Raising a lower bound with T1 and T2 operators, a few at a time: 5 electrons in 5 orbitals of the radical [CH]=C=C

The radical C₃H₃ (SMILES [CH]=C=C, with its heavy atoms numbered from the left). Bond lengths in Å: C1–C2 1.22; C3–H5 1.08. We keep 5 electrons in 5 atom-centred combinations of ROHF/cc-pVDZ orbitals of the doublet, and freeze the other 16. They are 1 = sp(C3→H5), 2 = s(H5), 3 = p(C1), 4 = p(C2), 5 = p(C3).

Let a_p and b_p remove an up and a down electron from orbital p, and E_pq = a_p†a_q + b_p†b_q. Then H = Σ h_pq E_pq + ½ Σ (pq|rs) (E_pq E_rs − δ_qr E_ps) is defined by these rounded integrals, with h_pq = h_qp and (pq|rs) = (qp|rs) = (rs|pq). Any others are set to zero. That can drop small repulsion integrals, apart from their mean field, which we add to h. With that and the rounding, this H is only a model of the active space. Energies are in millihartree.
h11 = −2062, h22 = −1627, h33 = −1230, h44 = −1570, h55 = −1823, h12 = −431, h34 = −163, h35 = 17, h45 = −131
(11|11) = 813, (11|22) = 505, (11|33) = 190, (11|44) = 317, (11|55) = 592, (22|22) = 803, (22|33) = 156, (22|44) = 232, (22|55) = 375, (33|33) = 607, (33|44) = 356, (33|55) = 194, (44|44) = 650, (44|55) = 328, (55|55) = 576
(12|12) = 15, (15|15) = 64, (25|25) = 5, (34|34) = 7, (45|45) = 5
(11|12) = 3, (11|34) = −9, (11|35) = 10, (11|45) = −10, (22|12) = 26, (22|34) = −4, (22|35) = 2, (22|45) = −4, (33|12) = −2, (33|34) = −8, (33|35) = 9, (33|45) = −10, (44|12) = −5, (44|34) = −11, (44|45) = −8, (55|12) = −10, (55|34) = −9, (55|35) = 8, (55|45) = −3
(13|15) = 2, (14|15) = −5, (15|25) = 3

E₀ is the lowest energy of this finite-basis H for 5 electrons with total spin 1/2. ⟨H⟩ is linear in the moments γ_pq = ⟨E_pq⟩ and Γ(pq|rs) = ⟨E_pq E_rs⟩ − δ_qr γ_ps, the spin-free one- and two-electron reduced density matrices (RDMs). As H is real, we can take the state to be real, with γ_pq = γ_qp and Γ(pq|rs) = Γ(rs|pq) = Γ(qp|sr). Minimizing ⟨H⟩ over all values of the moments that meet a chosen set of necessary conditions is a semidefinite program, and gives a lower bound (the variational 2-RDM method, or bootstrap).

Our operators are the excitations E_pq, the triplet excitations M_pq = √6 b_p†a_q, the singlet pairs S_pq = b_q a_p + b_p a_q, the triplet pairs T_pq = √6 a_q a_p, the hole pairs S† and T†, and c_p = √2 a_p and c†. The square roots only clear fractions. Averaging a state over all directions of its spin leaves γ and Γ unchanged, so we always do so, for trial states too. Then γ and Γ determine the averages of our operators' products, through ⟨a_p†a_q⟩ = γ_pq/2, ⟨a_p†b_r†b_s a_q⟩ = [2Γ(pq|rs) + Γ(ps|rq)]/6 and ⟨a_p†a_r†a_s a_q⟩ = [Γ(pq|rs) − Γ(ps|rq)]/6, and the same with a and b exchanged.

The N-representability conditions that we impose are:
- Sum rules, two for the number of electrons and one for the total spin: Σ γ_pp = 5, Σ_r Γ(pq|rr) = 4γ_pq and Σ Γ(pq|qp) = −4.
- The square O†O has ⟨O†O⟩ ≥ 0 for every real combination O of the operators in a chosen basis, so that their moment matrix ⟨A†B⟩ is positive semidefinite. It has a block for each type of operator, and the constant 1 counts as type E. Complete blocks give the P (S, T), Q (S†, T†) and G (E, M) conditions.

For a cubic operator O, the three-body terms cancel in the anticommutator {O†, O} = O†O + OO†, which we take as its square. So ⟨{O†, O}⟩ ≥ 0 is one more condition on the same moments (Erdahl). Cubic operators in the basis get blocks of their own, with entries ⟨{A†, B}⟩. The blocks Ec and Ma hold the products E_pq c_r (spin 1/2) and M_pq a_r (spin 3/2), and if complete they give the T2 condition. Sc and Ta hold S_pq c_r (spin 1/2) and T_pq a_r (spin 3/2), and give T1. Not all are independent, as S_pq c_r + S_qr c_p + S_rp c_q = 0.

This H is small enough to diagonalize, so we do that first. To make a trial state, we take the main kets of the exact lowest state, and optimize and round their amplitudes. This trial state, which we don't normalize, gives an upper bound. In its kets, pq creates the singlet pair a_p†b_q† + a_q†b_p†, pp creates a_p†b_p†, and a lone p creates a_p†.
ψ = 100|12 34 5⟩ + 95|11 34 5⟩ + 92|12 44 5⟩ + 87|12 33 5⟩ + 86|11 33 5⟩ + 85|11 44 5⟩ + 69|22 34 5⟩ − 66|11 44 3⟩ + 65|22 44 5⟩ − 64|12 55 3⟩ − 62|12 44 3⟩ − 58|11 55 3⟩ − 58|12 45 3⟩ + 58|22 33 5⟩ − 55|11 45 3⟩ − 50|22 55 3⟩ − 41|22 44 3⟩ − 41|22 45 3⟩ + 38|11 33 4⟩ − 36|12 55 4⟩ + 35|12 33 4⟩ − 32|11 55 4⟩ − 29|22 55 4⟩ + 22|22 33 4⟩ + 10|15 34 2⟩ + 6|15 33 2⟩ + 6|15 44 2⟩ + 3|15 23 4⟩ + 3|44 55 3⟩
Its energy is U ≈ −6173.718, and its correlation energy, counted from the determinant of its most occupied natural orbitals, is 47. The orbitals hold 1.13, 0.87, 0.99, 1.01 and 1.00 electrons. By the gap we mean U minus the lower bound, and by a gain or loss a rise or fall of the lower bound. We also use E₀ to judge our progress and decide when to stop.

We start with every linear and quadratic operator in the basis. The bound is then −6178.28.

At each step we look for single operators or small groups that would rule out the current minimizer, and shortlist them, mainly by cheap estimates that use ψ. We try each candidate by solving again, and keep the one that raises the bound most per operator. Those that we show or work through are picked afterwards: the winner, and a sample that favours large gains and violations. Choices are made before rounding, and ties or very near ties are broken arbitrarily. Gains, losses and computed bounds follow from the rounded gaps, so a very small gain or loss shows as zero. Moments, matrix entries, weights and other diagnostics are each rounded from unrounded values, so they can disagree in the last digits, or show as zero when small. Numbers are computed in floating point unless they are called proved. Proved bounds are rounded outwards, and the windows between them come from the printed numbers, as do percentages. By the minimizer we mean the optimal moments, taken near their analytic centre if they aren't unique.

If a square averages to −v at the minimizer, forcing it up to zero should raise the bound by about kv²/2, where k is its stiffness. A new operator often gains more than that, since it allows other squares too. One extra solve gives the stiffness of every square: 1/k = gᵀ(∇²Φ)⁻¹g, where g is the gradient of that average with respect to the independent moments, and Φ = −μ Σ log det is the interior-point solver's barrier, summed over the blocks and scalar inequalities, at the central path's point with μ = gap/200.

Step 1. The gap is 4.56. We try 22 candidates, and show 8.
The off-diagonal moments that lower the minimizer's energy most, relative to ψ, are Γ(15|51) = −0.638 (−0.606 in ψ; coefficient 64 in ⟨H⟩, counting every term with this moment), Γ(15|15) = −0.015 (−0.002 in ψ; coefficient 64 in ⟨H⟩) and γ45 = 0.5306 (0.5297 in ψ; coefficient −262 in ⟨H⟩).
add | lowest eigenvector of the enlarged matrix | eigenvalue −v | eigenvector's square in ψ | k | kv²/2 | gain
E41c2, E42c1 | 0.7 E42c1 − 0.7 E41c2 | −0.014 | 0.0048 | 4300 | 0.42 | 0.27
E51c2, E52c1 | 0.8 E51c2 − 0.6 E52c1 | −0.018 | 0.0054 | 2100 | 0.34 | 0.24
M11a2, M52a5 | M11a2 + 0.07 M52a5 | −0.010 | 0.0051 | 11000 | 0.55 | 0.42
S12c4, S14c2 | 0.9 S14c2 + 0.5 S12c4 | −0.0049 | 0.0018 | 27000 | 0.32 | 0.24
S15c2, S25c1 | 0.8 S15c2 − 0.6 S25c1 | −0.019 | 0.0052 | 1900 | 0.34 | 0.26
S33c4, S45c3 | 0.9 S33c4 + 0.3 S45c3 | −0.016 | 0.0018 | 3400 | 0.44 | 0.54
S45c3, S55c4 | 0.9 S55c4 − 0.3 S45c3 | −0.014 | 0.0020 | 2400 | 0.24 | 0.19
T34a5 | T34a5 | −0.010 | 0.0004 | 1800 | 0.09 | 0.10
We keep S33c4 and S45c3.

The dual solution is a certificate: it writes ⟨H⟩ as the bound plus nonnegative terms, such as weighted squares. A term's slack is its value in ψ, so the slacks add up to the gap and show where the bound, or ψ, falls short. In a tight certificate, an operator's square can therefore have a large weight only if the operator nearly annihilates ψ. A certificate's split into squares isn't unique, so squares that we quote in different places can come from different splits.

Step 2. The gap is 4.02. We try 25 candidates, and show 8.
Terms with most slack, taking at most one from each block: the square of E15 − 0.86 E51 + 0.65 E52 + 0.59 E25 + … with weight 49 has 1.2; the square of M22 + 0.51 M11 + 0.36 M12 − 0.24 M21 + … with weight 55 has 0.6.
The minimizer has Γ(25|52) = −0.359 (−0.393 in ψ; coefficient 5 in ⟨H⟩). For A = T12a5,
⟨{A†, A}⟩ = 6 − 3γ11 − 3γ22 − 3γ55 + Γ(11|22) + Γ(11|55) − Γ(12|21) − Γ(15|51) + Γ(22|55) − Γ(25|52) = −0.0011
So O = A has ⟨{O†, O}⟩ = −0.0011, against 0 in ψ.
Adding T12a5 would give the enlarged matrix the lowest eigenvalue −0.0011, whose eigenvector's square has stiffness 6000, which suggests a gain of less than 0.01. It gains 0.00.
Other candidates:
add | eigenvector | −v | in ψ | k | kv²/2 | gain
E51c2, E52c1 | 0.8 E51c2 − 0.6 E52c1 | −0.020 | 0.0062 | 2600 | 0.52 | 0.41
M11a2, M52a5 | M11a2 + 0.07 M52a5 | −0.011 | 0.0057 | 13000 | 0.79 | 0.62
M21a2, M51a5 | M21a2 + 0.06 M51a5 | −0.0087 | 0.0045 | 13000 | 0.49 | 0.43
S11c3, S14c2, S24c1 | 0.8 S24c1 − 0.6 S14c2 + 0.09 S11c3 − 0.03 S33c4 + … | −0.020 | 0.0050 | 4100 | 0.82 | 0.54
S13c2 | 0.9 S33c4 + 0.3 S45c3 + 0.04 S13c2 | −0.00072 | 0.0015 | 38000 | 0.01 | 0.02
S15c2, S25c1 | 0.8 S15c2 − 0.6 S25c1 + … | −0.022 | 0.0060 | 2400 | 0.58 | 0.42
T34a5 | T34a5 | −0.0095 | 0.00038 | 2300 | 0.10 | 0.17
We keep M11a2 and M52a5.

Step 3. The gap is 3.40. We try 43 candidates, and show 7.
Off the diagonal, the energy is lowered most by Γ(15|51) = −0.631 (−0.606 in ψ; coefficient 64 in ⟨H⟩), Γ(15|15) = −0.013 (−0.002 in ψ; coefficient 64 in ⟨H⟩), γ45 = 0.5322 (0.5297 in ψ; coefficient −262 in ⟨H⟩) and Γ(12|22) = 0.408 (0.411 in ψ; coefficient 52 in ⟨H⟩).
The minimizer has Γ(22|33) = 0.842 (0.850 in ψ) and Γ(23|32) = −0.424 (−0.416 in ψ; coefficient 0 in ⟨H⟩). For A = S13c2 and B = S23c1,
⟨{A†, A}⟩ = 4 − 2γ11 − 2γ22 − 2γ33 + Γ(11|22) + 2Γ(11|33) + 2Γ(13|31) + Γ(22|33) = 0.557
⟨{A†, B}⟩ = −2 + γ11 + γ22 + γ33 − Γ(11|33) + Γ(12|21) − Γ(13|31) − Γ(22|33) − Γ(23|32) = 0.588, ⟨{B†, B}⟩ = 4 − 2γ11 − 2γ22 − 2γ33 + Γ(11|22) + Γ(11|33) + 2Γ(22|33) + 2Γ(23|32) = 0.573
So O = A − B has ⟨{O†, O}⟩ = −0.046, against 0.0043 in ψ.
Adding S13c2 and S23c1 would give eigenvalue −0.023 and stiffness 1200, so we expect 0.32. They gain 0.24, and separately they gain 0.01 and 0.00.
Other candidates:
add | eigenvector | −v | in ψ | k | kv²/2 | gain
E41c2, E42c1 | 0.7 E42c1 − 0.7 E41c2 | −0.017 | 0.0045 | 3100 | 0.45 | 0.28
M34a5, M43a5, M53a4 | 0.6 M53a4 + 0.6 M43a5 + 0.6 M34a5 | −0.026 | 0.0035 | 1700 | 0.57 | 0.43
S14c2, S24c1 | 0.7 S24c1 − 0.7 S14c2 + 0.04 S33c4 + … | −0.017 | 0.0042 | 2900 | 0.42 | 0.28
S34c5 | S33c4 − 0.3 S34c5 − 0.04 S45c3 | −0.0050 | 0.0011 | 15000 | 0.19 | 0.21
S35c4 | 0.9 S33c4 + 0.3 S35c4 + 0.3 S45c3 | −0.0047 | 0.0010 | 17000 | 0.19 | 0.21
T34a5 | T34a5 | −0.030 | 0.0004 | 1900 | 0.86 | 0.63
We keep T34a5, which takes three electrons from p(C1), p(C2) and p(C3).

Step 4. The gap is 2.769. We try 46 candidates, and show 9.
Slack in each block or other part of the certificate, leaving out any that rounds to zero: E 0.79, M 0.38, S 0.31, S† 0.54, T 0.03, Ma 0.61, Sc 0.09, Ta 0.02.
The minimizer has γ55 = 1.007 (1.002 in ψ) and Γ(35|53) = −0.7433 (−0.7401 in ψ; coefficient 0 in ⟨H⟩). For A = S35c4 and B = S45c3,
⟨{A†, A}⟩ = 4 − 2γ33 − 2γ44 − 2γ55 + Γ(33|44) + 2Γ(33|55) + 2Γ(35|53) + Γ(44|55) = 0.054
⟨{A†, B}⟩ = −2 + γ33 + γ44 + γ55 − Γ(33|55) + Γ(34|43) − Γ(35|53) − Γ(44|55) − Γ(45|54) = 0.296, ⟨{B†, B}⟩ = 4 − 2γ33 − 2γ44 − 2γ55 + Γ(33|44) + Γ(33|55) + 2Γ(44|55) + 2Γ(45|54) = 1.42
So O = A − 0.2B has ⟨{O†, O}⟩ = −0.0076, against 0.0013 in ψ.
Adding S35c4 would give eigenvalue −0.0079 and stiffness 2900, so we expect 0.090. It gains 0.136.
Other candidates:
add | eigenvector | −v | in ψ | k | kv²/2 | gain
M33a4, M43a5, M54a5 | 0.7 M33a4 + 0.5 M43a5 + 0.4 M54a5 | −0.0092 | 0.0029 | 4400 | 0.19 | 0.172
S11c4 | 0.9 S33c4 + 0.3 S45c3 − 0.02 S11c4 | −0.00068 | 0.0015 | 150000 | 0.035 | 0.051
S12c3, S35c4, S55c4 | 0.7 S35c4 + 0.5 S55c4 − 0.4 S45c3 − 0.3 S33c4 + … | −0.018 | 0.0035 | 3700 | 0.60 | 0.603
S33c5, S35c4, S55c3 | 0.7 S35c4 + 0.5 S55c3 − 0.4 S33c4 + 0.3 S33c5 + … | −0.018 | 0.0014 | 1400 | 0.23 | 0.360
S34c5 | 0.8 S45c3 + 0.6 S34c5 + 0.3 S33c4 | −0.0034 | 0.00047 | 15000 | 0.087 | 0.136
S35c4, S55c4 | 0.6 S35c4 + 0.6 S55c4 − 0.4 S45c3 − 0.3 S33c4 | −0.015 | 0.0006 | 4300 | 0.48 | 0.466
S55c4 | 0.7 S55c4 − 0.5 S33c4 − 0.4 S45c3 | −0.0083 | 0.00039 | 4800 | 0.17 | 0.160
T12a3 | 0.7 T34a5 − 0.7 T12a3 | −0.0064 | 0.0015 | 1700 | 0.035 | 0.047
We keep S35c4 and S55c4.

Step 5. The gap is 2.303. We try 48 candidates, and show 7.
Terms with most slack: the square of M11a2 + 0.07 M52a5 with weight 147 has 0.7; the square of E15 − 0.77 E51 + 0.6 E52 + 0.58 E25 + … with weight 13 has 0.28.
Off the diagonal, the energy is lowered most by Γ(15|51) = −0.635 (−0.606 in ψ; coefficient 64 in ⟨H⟩), Γ(15|15) = −0.016 (−0.002 in ψ; coefficient 64 in ⟨H⟩), γ34 = 0.7771 (0.7765 in ψ; coefficient −326 in ⟨H⟩) and Γ(12|22) = 0.4085 (0.4113 in ψ; coefficient 52 in ⟨H⟩).
The minimizer has Γ(15|24) = 0.021 (0.003 in ψ; coefficient 0 in ⟨H⟩) and Γ(34|45) = 0.360 (0.355 in ψ; coefficient 0 in ⟨H⟩). For A = S55c4, B = S45c3 and C = S15c2,
⟨{A†, A}⟩ = 8 − 4γ44 − 8γ55 + 4Γ(44|55) + 4Γ(55|55) = 0.1707
⟨{A†, B}⟩ = 2γ35 + 2Γ(34|45) − 2Γ(35|55) = 0.4917, ⟨{B†, B}⟩ = 4 − 2γ33 − 2γ44 − 2γ55 + Γ(33|44) + Γ(33|55) + 2Γ(44|55) + 2Γ(45|54) = 1.424
⟨{A†, C}⟩ = 2Γ(15|24) = 0.042, ⟨{B†, C}⟩ = Γ(14|23) = −0.001, ⟨{C†, C}⟩ = 4 − 2γ11 − 2γ22 − 2γ55 + Γ(11|22) + 2Γ(11|55) + 2Γ(15|51) + Γ(22|55) = 0.42
So O = A − 0.34B − 0.1C has ⟨{O†, O}⟩ = −0.0033, against 0.0050 in ψ.
Adding S15c2 would give eigenvalue −0.0034 and stiffness 9100, so we expect 0.053. It gains 0.075.
Other candidates:
add | eigenvector | −v | in ψ | k | kv²/2 | gain
M42a5 | M11a2 + 0.07 M52a5 − 0.024 M42a5 | −0.00073 | 0.0052 | 130000 | 0.035 | 0.057
S11c4 | 0.6 S55c4 + 0.5 S35c4 − 0.5 S45c3 + 0.05 S11c4 + … | −0.0034 | 0.0032 | 30000 | 0.17 | 0.155
S12c5 | 0.9 S55c4 − 0.3 S45c3 − 0.2 S35c4 + 0.04 S12c5 + … | −0.0035 | 0.0045 | 11000 | 0.067 | 0.090
S22c4 | 0.6 S55c4 − 0.5 S45c3 − 0.5 S33c4 + 0.04 S22c4 + … | −0.0022 | 0.0023 | 25000 | 0.061 | 0.085
T12a3, T12a5 | 0.7 T34a5 + 0.5 T12a5 − 0.4 T12a3 | −0.013 | 0.0006 | 800 | 0.068 | 0.060
T12a5 | 0.8 T34a5 + 0.6 T12a5 | −0.0083 | 0.00022 | 620 | 0.021 | 0.001
We keep S11c4, which takes three electrons from sp(C3→H5) and p(C2).

Step 6. The gap is 2.148. We try 45 candidates, and show 6.
Gains from some candidates: M42a5 → 0.041; S13c2 and S23c1 → 0.055; S15c2 → 0.035; S15c2 and S25c1 → 0.145; T12a3 → 0.037; T12a5 → 0.006.
A larger group can help where its members can't. So when progress is slow, we may also add many of a block's operators at once, and repeatedly drop those that the certificate needs least. Of the groups along the way that are small enough for one step (never over 14) and keep over 15% of the gain that the pruning starts with, we take the one that gains most per operator. Blocks that are hardly violated or lack fewer than four operators are left out. A dash means that the operators added gain too little to be worth pruning, or that pruning left no such group. In block Ec the pruning starts from only 64 of the missing operators.
block | lowest eigenvalue if complete | missing operators | gain from all | group left by pruning | its gain | per operator
Ec | −0.033 | 125 | 1.792 | E11c4, E14c1, E15c2, E31c2, E32c1, E32c2, E41c2, E42c1, E51c2, E52c1 | 0.384 | 0.038
Ma | −0.022 | 48 | 0.781 | – | – | –
Sc | −0.033 | 45 | 1.493 | S13c2, S14c2, S15c2, S23c1, S24c1, S25c1, S33c5, S44c5 | 0.749 | 0.094
Ta | −0.013 | 9 | 0.053 | – | – | –
We keep S13c2, S14c2, S15c2, S23c1, S24c1, S25c1, S33c5 and S44c5.

Step 7. The gap is 1.399. We try 22 candidates, and show 9.
(a) The minimizer has Γ(25|52) = −0.376 (−0.393 in ψ; coefficient 5 in ⟨H⟩). For A = M22a5 and B = M11a5,
⟨{A†, A}⟩ = 3γ22 − 3Γ(22|22) − Γ(22|55) − 2Γ(25|52) = 1.5905
⟨{A†, B}⟩ = −Γ(11|22) − 2Γ(12|21) = −1.7193, ⟨{B†, B}⟩ = 3γ11 − 3Γ(11|11) − Γ(11|55) − 2Γ(15|51) = 1.851
So O = A + 0.93B has ⟨{O†, O}⟩ = −0.0065, against 0.0015 in ψ.
Adding M11a5 and M22a5 would give eigenvalue −0.0033 and stiffness 19000, so we expect 0.10. They gain 0.138, though neither helps alone.
(b) The minimizer has Γ(22|33) = 0.843 (0.850 in ψ) and Γ(12|34) = 0.786 (0.769 in ψ; coefficient 0 in ⟨H⟩). For A = S13c2, B = S23c1, C = S22c4 and D = S11c4,
⟨{A†, A}⟩ = 4 − 2γ11 − 2γ22 − 2γ33 + Γ(11|22) + 2Γ(11|33) + 2Γ(13|31) + Γ(22|33) = 0.5630
⟨{A†, B}⟩ = −2 + γ11 + γ22 + γ33 − Γ(11|33) + Γ(12|21) − Γ(13|31) − Γ(22|33) − Γ(23|32) = 0.5733, ⟨{B†, B}⟩ = 4 − 2γ11 − 2γ22 − 2γ33 + Γ(11|22) + Γ(11|33) + 2Γ(22|33) + 2Γ(23|32) = 0.5859
⟨{A†, C}⟩ = −2Γ(12|34) − 2Γ(14|32) = −0.800, ⟨{B†, C}⟩ = 2Γ(14|32) = −0.772, ⟨{C†, C}⟩ = 8 − 8γ22 − 4γ44 + 4Γ(22|22) + 4Γ(22|44) = 1.69
⟨{A†, D}⟩ = 2Γ(13|42) = −0.743, ⟨{B†, D}⟩ = −2Γ(12|43) − 2Γ(13|42) = −0.749, ⟨{C†, D}⟩ = 4Γ(12|12) = 1.605, ⟨{D†, D}⟩ = 8 − 8γ11 − 4γ44 + 4Γ(11|11) + 4Γ(11|44) = 1.71
So O = A − 0.9B + 0.2C − 0.16D has ⟨{O†, O}⟩ = −0.0057, against 0.0071 in ψ.
Adding S22c4 would give eigenvalue −0.020 and stiffness 700, so we expect 0.14. It gains 0.104.
(c) The minimizer has Γ(25|52) = −0.376 (−0.393 in ψ; coefficient 5 in ⟨H⟩). For A = T12a5,
⟨{A†, A}⟩ = 6 − 3γ11 − 3γ22 − 3γ55 + Γ(11|22) + Γ(11|55) − Γ(12|21) − Γ(15|51) + Γ(22|55) − Γ(25|52) = −0.0027
So O = A has ⟨{O†, O}⟩ = −0.0027, against 0 in ψ.
Adding T12a5 would give eigenvalue −0.0027 and stiffness 29000, so we expect 0.11. It gains 0.189.
Gains from other candidates: M51a2 → 0.057; S11c3 → 0.135; S11c5 and S22c5 → 0.195; S22c5 → 0.097; S44c3 → 0.072; T12a3 → 0.010.
We keep T12a5, which takes three electrons from sp(C3→H5), s(H5) and p(C3).

Step 8. The gap is 1.210. We try 21 candidates, and show 7.
Slack by part: E 0.35, M 0.07, S 0.08, S† 0.22, Sc 0.46, Ta 0.03.
(a) The minimizer has Γ(44|44) = 0.3822 (0.3838 in ψ). For A = S44c3 and B = S33c5,
⟨{A†, A}⟩ = 8 − 4γ33 − 8γ44 + 4Γ(33|44) + 4Γ(44|44) = 0.5193
⟨{A†, B}⟩ = −4Γ(34|54) = −0.7128, ⟨{B†, B}⟩ = 8 − 8γ33 − 4γ55 + 4Γ(33|33) + 4Γ(33|55) = 0.9729
So O = A + 0.73B has ⟨{O†, O}⟩ = −0.0029, against 0.0020 in ψ.
Adding S44c3 would give eigenvalue −0.0026 and stiffness 8400, so we expect 0.028. It gains 0.051.
(b) The minimizer has Γ(14|25) = 0.015 (0.003 in ψ; coefficient 0 in ⟨H⟩). For A = T34a5 and B = T12a3,
⟨{A†, A}⟩ = 6 − 3γ33 − 3γ44 − 3γ55 + Γ(33|44) + Γ(33|55) − Γ(34|43) − Γ(35|53) + Γ(44|55) − Γ(45|54) = 0
⟨{A†, B}⟩ = Γ(14|25) − Γ(15|24) = 0.0027, ⟨{B†, B}⟩ = 6 − 3γ11 − 3γ22 − 3γ33 + Γ(11|22) + Γ(11|33) − Γ(12|21) − Γ(13|31) + Γ(22|33) − Γ(23|32) = 0.005
So O = A − 0.4B has ⟨{O†, O}⟩ = −0.0014, against 0.00057 in ψ.
Adding T12a3 would give eigenvalue −0.0012 and stiffness 160000, so we expect 0.12. It gains 0.104.
(c) The minimizer has Γ(15|51) = −0.616 (−0.606 in ψ; coefficient 64 in ⟨H⟩) and Γ(13|51) = 0.005 (0.012 in ψ; coefficient 4 in ⟨H⟩). For A = S15c2, B = S25c1, C = S13c2 and D = S22c4,
⟨{A†, A}⟩ = 4 − 2γ11 − 2γ22 − 2γ55 + Γ(11|22) + 2Γ(11|55) + 2Γ(15|51) + Γ(22|55) = 0.4606
⟨{A†, B}⟩ = −2 + γ11 + γ22 + γ55 − Γ(11|55) + Γ(12|21) − Γ(15|51) − Γ(22|55) − Γ(25|52) = 0.5671, ⟨{B†, B}⟩ = 4 − 2γ11 − 2γ22 − 2γ55 + Γ(11|22) + Γ(11|55) + 2Γ(22|55) + 2Γ(25|52) = 0.6988
⟨{A†, C}⟩ = −2γ35 + 2Γ(11|35) + 2Γ(13|51) + Γ(22|35) = −0.0011, ⟨{B†, C}⟩ = γ35 − Γ(11|35) − Γ(13|51) − Γ(22|35) − Γ(23|52) = −0.0001, ⟨{C†, C}⟩ = 4 − 2γ11 − 2γ22 − 2γ33 + Γ(11|22) + 2Γ(11|33) + 2Γ(13|31) + Γ(22|33) = 0.559
⟨{A†, D}⟩ = −2Γ(12|54) − 2Γ(14|52) = −0.4617, ⟨{B†, D}⟩ = 2Γ(14|52) = −0.533, ⟨{C†, D}⟩ = −2Γ(12|34) − 2Γ(14|32) = −0.792, ⟨{D†, D}⟩ = 8 − 8γ22 − 4γ44 + 4Γ(22|22) + 4Γ(22|44) = 1.69
So O = A − 0.7B + 0.28C + 0.19D has ⟨{O†, O}⟩ = −0.0046, against 0.0053 in ψ.
Adding S22c4 would give eigenvalue −0.022 and stiffness 440, so we expect 0.11. It gains 0.113.
Gains from other candidates: E32c2, E41c2 and E42c1 → 0.004; S11c3 → 0.037; S11c5 and S22c5 → 0.165; S55c3 → 0.087.
We keep S22c4, which takes three electrons from s(H5) and p(C2). The new certificate has S22c4 in the square of S55c4 − 0.58 S15c2 + 0.39 S25c1 − 0.1 S22c4 + …, with weight 45.

Step 9. The gap is 1.097. We try 20 candidates, and show 10.
Terms with most slack: the square of S55c4 − 0.9 S15c2 + 0.62 S25c1 − 0.4 S35c4 + … with weight 45 has 0.26; the square of E22 + 0.86 E12 − 0.79 E11 − 0.74 E44 + … with weight 122 has 0.16.
(a) The minimizer has Γ(15|52) = −0.4859 (−0.4827 in ψ; coefficient 6 in ⟨H⟩) and Γ(15|51) = −0.614 (−0.606 in ψ; coefficient 64 in ⟨H⟩). For A = S15c2, B = S11c5, C = S22c5 and D = S25c1,
⟨{A†, A}⟩ = 4 − 2γ11 − 2γ22 − 2γ55 + Γ(11|22) + 2Γ(11|55) + 2Γ(15|51) + Γ(22|55) = 0.464
⟨{A†, B}⟩ = 2γ12 − 2Γ(11|12) + 2Γ(15|52) = −0.153, ⟨{B†, B}⟩ = 8 − 8γ11 − 4γ55 + 4Γ(11|11) + 4Γ(11|55) = 1.631
⟨{A†, C}⟩ = 2γ12 − 2Γ(12|22) − 2Γ(12|55) − 2Γ(15|52) = 0.147, ⟨{B†, C}⟩ = 4Γ(12|12) = 1.607, ⟨{C†, C}⟩ = 8 − 8γ22 − 4γ55 + 4Γ(22|22) + 4Γ(22|55) = 1.767
⟨{A†, D}⟩ = −2 + γ11 + γ22 + γ55 − Γ(11|55) + Γ(12|21) − Γ(15|51) − Γ(22|55) − Γ(25|52) = 0.567, ⟨{B†, D}⟩ = 2γ12 − 2Γ(11|12) − 2Γ(12|55) − 2Γ(15|52) = −0.162, ⟨{C†, D}⟩ = 2γ12 − 2Γ(12|22) + 2Γ(15|52) = 0.155, ⟨{D†, D}⟩ = 4 − 2γ11 − 2γ22 − 2γ55 + Γ(11|22) + Γ(11|55) + 2Γ(22|55) + 2Γ(25|52) = 0.69
So O = A + 0.7B − 0.62C − 0.5D has ⟨{O†, O}⟩ = −0.034, against 0.013 in ψ.
Adding S11c5 and S22c5 would give eigenvalue −0.020 and stiffness 270, so we expect 0.054. They gain 0.063, and separately they gain 0.025 and 0.040.
(b) The minimizer has Γ(15|23) = −0.0030 (−0.0011 in ψ; coefficient 0 in ⟨H⟩). For A = T34a5 and B = T12a4,
⟨{A†, A}⟩ = 6 − 3γ33 − 3γ44 − 3γ55 + Γ(33|44) + Γ(33|55) − Γ(34|43) − Γ(35|53) + Γ(44|55) − Γ(45|54) = 0
⟨{A†, B}⟩ = −Γ(13|25) + Γ(15|23) = −0.0014, ⟨{B†, B}⟩ = 6 − 3γ11 − 3γ22 − 3γ44 + Γ(11|22) + Γ(11|44) − Γ(12|21) − Γ(14|41) + Γ(22|44) − Γ(24|42) = 0.0039
So O = A + 0.3B has ⟨{O†, O}⟩ = −0.00049, against 0.00074 in ψ.
Adding T12a4 would give eigenvalue −0.00044 and stiffness 37000, so we expect 0.004. It gains 0.010.
(c) The minimizer has Γ(14|25) = 0.015 (0.003 in ψ; coefficient 0 in ⟨H⟩). For A = T34a5 and B = T12a3,
⟨{A†, A}⟩ = 6 − 3γ33 − 3γ44 − 3γ55 + Γ(33|44) + Γ(33|55) − Γ(34|43) − Γ(35|53) + Γ(44|55) − Γ(45|54) = 0
⟨{A†, B}⟩ = Γ(14|25) − Γ(15|24) = 0.0027, ⟨{B†, B}⟩ = 6 − 3γ11 − 3γ22 − 3γ33 + Γ(11|22) + Γ(11|33) − Γ(12|21) − Γ(13|31) + Γ(22|33) − Γ(23|32) = 0.005
So O = A − 0.4B has ⟨{O†, O}⟩ = −0.0014, against 0.00057 in ψ.
Adding T12a3 would give eigenvalue −0.0012 and stiffness 160000, so we expect 0.12. It gains 0.104.
Gains from other candidates: E51c1, E51c2 and E52c2 → 0.006; M33a4, M43a5 and M54a5 → 0.001; S11c3 → 0.035; S11c3 and S22c3 → 0.054; S22c5 → 0.040; S44c3 → 0.061; S55c3 → 0.094.
We keep T12a3, which takes three electrons from sp(C3→H5), s(H5) and p(C1).

Step 10. The gap is 0.993. We try 20 candidates.
As a check, we then solve for each operator not yet in block Sc, with these gains: S11c2 → 0.000; S11c3 → 0.011; S11c5 → 0.020; S12c3 → 0.000; S12c4 → 0.000; S12c5 → 0.000; S13c4 → 0.000; S13c5 → 0.000; S14c3 → 0.000; S14c5 → 0.000; S15c3 → 0.000; S15c4 → 0.000; S22c1 → 0.000; S22c3 → 0.028; S22c5 → 0.042; S23c4 → 0.000; S23c5 → 0.000; S24c3 → 0.000; S24c5 → 0.000; S25c3 → 0.000; S25c4 → 0.000; S33c1 → 0.000; S33c2 → 0.000; S34c1 → 0.000; S34c2 → 0.000; S34c5 → 0.000; S35c1 → 0.000; S35c2 → 0.000; S44c1 → 0.000; S44c2 → 0.000; S44c3 → 0.048; S45c1 → 0.000; S45c2 → 0.000; S55c1 → 0.000; S55c2 → 0.000; S55c3 → 0.059.
And for each not yet in block Ta: T12a4 → 0.009; T13a4 → 0.000; T13a5 → 0.000; T14a5 → 0.000; T23a4 → 0.000; T23a5 → 0.000; T24a5 → 0.000.
The best of these is also the best of our candidates. We keep S55c3, which takes three electrons from p(C1) and p(C3). To see why S55c3 and S44c5 go together, note that S55c3|12 55 3⟩ = S44c5|12 44 5⟩. These kets have amplitudes −64 and 92 in ψ, so they cancel in S55c3 + 0.7 S44c5. Its square averages to 0.0029 in ψ, against 0.52 for S55c3 alone. The new certificate has S55c3 in the square of S44c5 + 0.9 S55c3 − 0.35 S33c5 + 0.17 S24c1 + …, with weight 26.

Step 11. The gap is 0.934. We try 18 candidates, and show 8.
add | eigenvector | −v | in ψ | k | kv²/2 | gain
E51c1, E51c2, E52c2 | 0.7 E52c2 − 0.7 E51c1 + 0.2 E51c2 | −0.0015 | 0.0015 | 8500 | 0.010 | 0.006
S11c3 | 0.6 S55c3 − 0.4 S55c4 + 0.4 S24c1 + 0.04 S11c3 + … | −0.00051 | 0.0021 | 32000 | 0.004 | 0.012
S11c3, S22c3 | 0.5 S23c1 − 0.4 S22c3 + 0.4 S11c3 − 0.4 S15c2 + … | −0.010 | 0.0030 | 62 | 0.003 | 0.033
S11c3, S22c5 | 0.6 S15c2 − 0.5 S24c1 − 0.4 S25c1 + 0.2 S14c2 + … | −0.0030 | 0.0058 | 2700 | 0.012 | 0.052
S11c5 | 0.5 S55c3 + 0.4 S13c2 + 0.4 S35c4 − 0.03 S11c5 + … | −0.00064 | 0.0015 | 45000 | 0.009 | 0.016
S11c5, S22c5 | 0.7 S15c2 + 0.5 S11c5 − 0.4 S22c5 − 0.3 S25c1 + … | −0.021 | 0.0020 | 290 | 0.064 | 0.054
S22c5 | 0.6 S15c2 + 0.5 S55c3 − 0.4 S25c1 − 0.03 S22c5 + … | −0.0010 | 0.0026 | 75000 | 0.038 | 0.044
S33c1, S44c1, S55c1 | 0.6 S55c1 − 0.6 S44c1 + 0.5 S33c1 | −0.0010 | 0.0032 | 19000 | 0.010 | 0.010
We keep S22c5, which takes three electrons from s(H5) and p(C3).

Step 12. The gap is 0.890. We try 12 candidates, and show 6.
Gains from some candidates: M11a5, M12a5, M21a5 and M22a5 → 0.000; S11c3 → 0.008; S11c3 and S22c3 → 0.017; S33c2, S44c2, S45c1 and S55c2 → 0.057; S33c2, S44c2 and S55c2 → 0.006; S44c3 → 0.003.
We again add many operators at once and prune them. In block Ec the pruning starts from only 64 of the missing operators.
block | lowest eigenvalue if complete | missing operators | gain from all | group left by pruning | its gain | per operator
Ec | −0.018 | 125 | 0.569 | – | – | –
Ma | −0.0061 | 48 | 0.119 | M11a3, M11a4, M21a3, M21a4, M22a3, M33a5, M43a4, M44a5, M51a2, M53a5 | 0.042 | 0.0042
Sc | −0.022 | 34 | 0.366 | S33c2, S34c1, S44c2, S45c1, S55c2 | 0.164 | 0.033
Ta | −0.00020 | 7 | 0.011 | – | – | –
We keep S33c2, S34c1, S44c2, S45c1 and S55c2.

Step 13. The gap is 0.726. We try 30 candidates, and show 4.
Gains from some candidates: M12a4, M21a4 and M51a2 → 0.005; S11c5 → 0.012; S22c1 → 0.023; T12a4 → 0.019.
We again add many operators at once and prune them. In block Ec the pruning starts from only 64 of the missing operators.
block | lowest eigenvalue if complete | missing operators | gain from all | group left by pruning | its gain | per operator
Ec | −0.0077 | 125 | 0.405 | – | – | –
Ma | −0.0042 | 48 | 0.078 | M11a4, M11a5, M22a4, M22a5, M51a2 | 0.013 | 0.0026
Sc | −0.013 | 29 | 0.202 | S22c1, S45c2 | 0.048 | 0.024
Ta | −0.00066 | 7 | 0.019 | – | – | –
We keep S22c1 and S45c2.

Step 14. The gap is 0.678. We try 32 candidates, and show 6.
Terms with most slack: the square of S15c2 − 0.75 S25c1 − 0.43 S55c4 + 0.31 S35c4 + … with weight 55 has 0.17; the square of S55† − 0.78 S35† + 0.7 S44† + 0.67 S45† + … with weight 40 has 0.09; the square of M12 − 0.87 M21 + 0.81 M22 − 0.77 M11 + … with weight 30 has 0.07.
Gains from some candidates: S11c2 → 0.011; S11c5 → 0.008; S35c1 → 0.013; S44c3 → 0.010; S55c1 → 0.017; T12a4 → 0.010.
We again add many operators at once and prune them. In block Ec the pruning starts from only 64 of the missing operators.
block | lowest eigenvalue if complete | missing operators | gain from all | group left by pruning | its gain | per operator
Ec | −0.0078 | 125 | 0.357 | – | – | –
Ma | −0.0060 | 48 | 0.055 | M11a3, M11a4, M11a5, M22a3, M22a4, M22a5, M33a5, M43a4, M44a5, M51a2, M53a5 | 0.029 | 0.0026
Sc | −0.015 | 27 | 0.154 | S11c2, S44c3 | 0.033 | 0.017
Ta | −0.00046 | 7 | 0.010 | – | – | –
We keep S55c1, which takes three electrons from sp(C3→H5) and p(C3).

Step 15. The gap is 0.661. We try 37 candidates, and show 4.
Slack by part: E 0.08, M 0.07, S 0.03, S† 0.13, Sc 0.31, Ta 0.04.
Gains from some candidates: S11c3 and S22c3 → 0.024; S11c5 → 0.011; S33c1 and S35c1 → 0.019; S35c1 → 0.014.
We again add many operators at once and prune them. In block Ec the pruning starts from only 64 of the missing operators.
block | lowest eigenvalue if complete | missing operators | gain from all | group left by pruning | its gain | per operator
Ec | −0.011 | 125 | 0.340 | – | – | –
Ma | −0.0089 | 48 | 0.059 | M11a3, M11a5, M22a3, M22a4, M22a5, M33a5, M43a4, M44a5, M51a2, M53a5 | 0.030 | 0.0030
Sc | −0.021 | 26 | 0.137 | S11c2, S44c3 | 0.030 | 0.015
Ta | −0.00045 | 7 | 0.009 | – | – | –
We keep S11c2 and S44c3.

Step 16. The gap is 0.631. We try 26 candidates, and show 10.
add | eigenvector | −v | in ψ | k | kv²/2 | gain
S11c3, S22c3 | 0.5 S11c3 − 0.4 S15c2 + 0.4 S13c2 − 0.4 S22c3 + … | −0.016 | 0.0017 | 66 | 0.008 | 0.022
S11c5 | 0.5 S13c2 − 0.5 S11c5 + 0.5 S22c5 − 0.4 S23c1 + … | −0.012 | 0.0016 | 200 | 0.014 | 0.017
S14c3 | 0.7 S55c2 − 0.6 S44c2 + 0.4 S33c2 + 0.021 S14c3 + … | −0.00010 | 0.00085 | 860000 | 0.004 | 0.006
S15c4 | 0.7 S55c2 − 0.6 S44c2 + 0.4 S33c2 + 0.012 S15c4 + … | −0.000055 | 0.00085 | 850000 | 0.001 | 0.004
S24c5 | 0.7 S55c2 − 0.6 S44c2 + 0.4 S33c2 − 0.019 S24c5 + … | −0.00017 | 0.0010 | 230000 | 0.003 | 0.007
S33c1 | 0.6 S11c2 + 0.5 S22c1 − 0.4 S55c2 − 0.02 S33c1 + … | −0.00020 | 0.00062 | 94000 | 0.002 | 0.004
S33c1, S35c1 | 0.6 S55c2 − 0.5 S44c2 + 0.5 S35c1 + 0.4 S33c2 + … | −0.0038 | 0.0023 | 360 | 0.003 | 0.016
S35c2 | 0.7 S55c2 − 0.5 S11c2 − 0.3 S35c2 + 0.3 S33c2 + … | −0.0010 | 0.00071 | 11000 | 0.006 | 0.018
S44c1 | 0.7 S22c1 + 0.6 S11c2 − 0.3 S55c2 − 0.024 S44c1 + … | −0.00023 | 0.00061 | 110000 | 0.003 | 0.006
T12a4 | 0.9 T12a5 − 0.3 T12a4 + 0.3 T34a5 + … | −0.00032 | 0.00020 | 140000 | 0.007 | 0.020
We keep T12a4, which takes three electrons from sp(C3→H5), s(H5) and p(C2).

At step 16 we also tried adding many operators at once and pruning them, but got no better small group. With 32 operators added, the bound is −6174.329 and the gap is 0.611. We stop here to keep the program small.

To judge what completing one block would gain, we can add up kv²/2 over the negative eigenvectors that it would have at the last minimizer:
block | lowest eigenvalue | Σ kv²/2 | gain
Ec | −0.011 | 0.11 | 0.294
Ma | −0.0085 | 0.015 | 0.074
Sc | −0.022 | 0.025 | 0.095
Ta | 0 | 0 | 0.000
Completing every cubic block would leave a gap of 0.300.

To see which of the first 15 choices still matter, we take each out of the final basis in turn:
operators | gain when added | loss if removed now
S33c4, S45c3 | 0.54 | 1.036
M11a2, M52a5 | 0.62 | 0.000
T34a5 | 0.63 | 0.270
S35c4, S55c4 | 0.466 | 0.581
S11c4 | 0.155 | 0.055
S13c2, S14c2, S15c2, S23c1, S24c1, S25c1, S33c5, S44c5 | 0.749 | 0.903
T12a5 | 0.189 | 0.255
S22c4 | 0.113 | 0.050
T12a3 | 0.104 | 0.058
S55c3 | 0.059 | 0.032
S22c5 | 0.044 | 0.027
S33c2, S34c1, S44c2, S45c1, S55c2 | 0.164 | 0.238
S22c1, S45c2 | 0.048 | 0.031
S55c1 | 0.017 | 0.015
S11c2, S44c3 | 0.030 | 0.041

A cheaper search takes the candidate with the highest score per operator at each step, without trying the others. Let −v be the lowest eigenvalue that the candidate's block would have at the minimizer, and s the average in ψ of that eigenvector's square. To offset the factors √6, we divide the violations in blocks Ma and Ta by 1.5 before comparing them. From the same start, each score picks up to 16 operators, and stops sooner if it finds no candidate that fits. These are its picks, and the gap after each:
By the violation v: S15c2 and S25c1 → 4.30; S45c3 and S55c4 → 3.60; S14c2 and S24c1 → 3.25; S11c5 and S22c5 → 3.04; S33c4 → 2.766; S13c2 and S23c1 → 2.144; S35c4 → 1.604; S11c4 → 1.394; S22c4 → 1.280; S11c3 and S22c3 → 1.192.
By the relative violation v/(v + s): T12a5 → 4.56; T34a5 → 4.36; T12a3 → 4.22; T12a4 → 4.21; S33c4 and S45c3 → 3.59; S34c5 → 3.29; S55c4 → 3.25; S33c5 and S44c5 → 3.20; S55c3 → 3.16; S11c4 → 3.03; S44c3 → 3.01; S15c2 and S25c1 → 1.136; S22c4 → 1.090.
By their product v²/(v + s): S33c4, S45c3 and S55c4 → 4.02; S15c2 and S25c1 → 3.42; S13c2 and S23c1 → 2.772; S35c4 → 2.387; S14c2 and S24c1 → 1.753; S11c5 and S22c5 → 1.604; S11c4 → 1.394; S22c4 → 1.280; S11c3 and S22c3 → 1.192.
By the estimate kv²/2, capped at gap × v/(v + s): M11a2 and M52a5 → 4.14; T34a5 → 3.49; S33c4 and S45c3 → 2.769; S55c4 → 2.609; S35c4 → 2.303; S11c4 → 2.148; S15c2 and S25c1 → 2.003; T12a5 → 1.421; S14c2 → 1.371; S13c2 → 1.346; S22c4 → 1.282; T12a3 → 1.138; S22c5 → 1.101.
The search above, which also added many operators at once and pruned them, left 1.399 after 16 operators.

The sum-of-squares certificate for the conditions that we chose, rounded to rational numbers and verified in exact arithmetic, proves E₀ ≥ −6174.330. These are some of its main squares:
weight | operator | slack
233 | E22 + 0.75 E12 − 0.55 E21 − 0.98 + … | 0.05
56 | S15c2 − 0.75 S25c1 − 0.44 S55c4 + 0.24 S33c5 + … | 0.15
32 | S33c4 − 0.81 S55c4 + 0.64 S45c3 − 0.3 S55c3 + … | 0.03
30 | S55c2 − 0.82 S44c2 + 0.64 S33c2 − 0.19 S45c1 + … | 0.06
30 | S35c4 + 0.34 S13c2 − 0.31 S23c1 − 0.16 S44c3 + … | 0.04
3.9 | S55c3 + 0.73 S44c5 − 0.53 S55c4 + 0.53 S44c3 + … | 0.01
The operator E22 − 0.9 E21 takes an electron from the antibonding combination of s(H5) and sp(C3→H5), φ2 − 0.9φ1 (where φ_p is orbital p), which holds only 0.017 electrons. So its square averages to only 0.049 in ψ, against 1.2 for E22 alone.
Note that S15c2|12 34 5⟩ = S25c1|12 34 5⟩ and S15c2|15 34 2⟩ = −2 S25c1|12 34 5⟩. In ψ, |12 34 5⟩ and |15 34 2⟩ have amplitudes 100 and 10, so they cancel in S15c2 − 0.8 S25c1. Its square averages to 0.0042 in ψ, against 0.48 for S15c2 alone.
Note that S13c2|12 34 5⟩ = S23c1|12 34 5⟩. So this ket of ψ is annihilated by S13c2 − S23c1. Its square averages to 0.0043 in ψ, against 0.56 for S13c2 alone.

With the trial state, we have proved −6174.330 ≤ E₀ ≤ −6173.718, a window of 0.612, or 1.3% of ψ's correlation energy. Our earlier diagonalization gave E₀ ≈ −6173.818, so the lower bound is off by 0.512 and the upper by 0.100.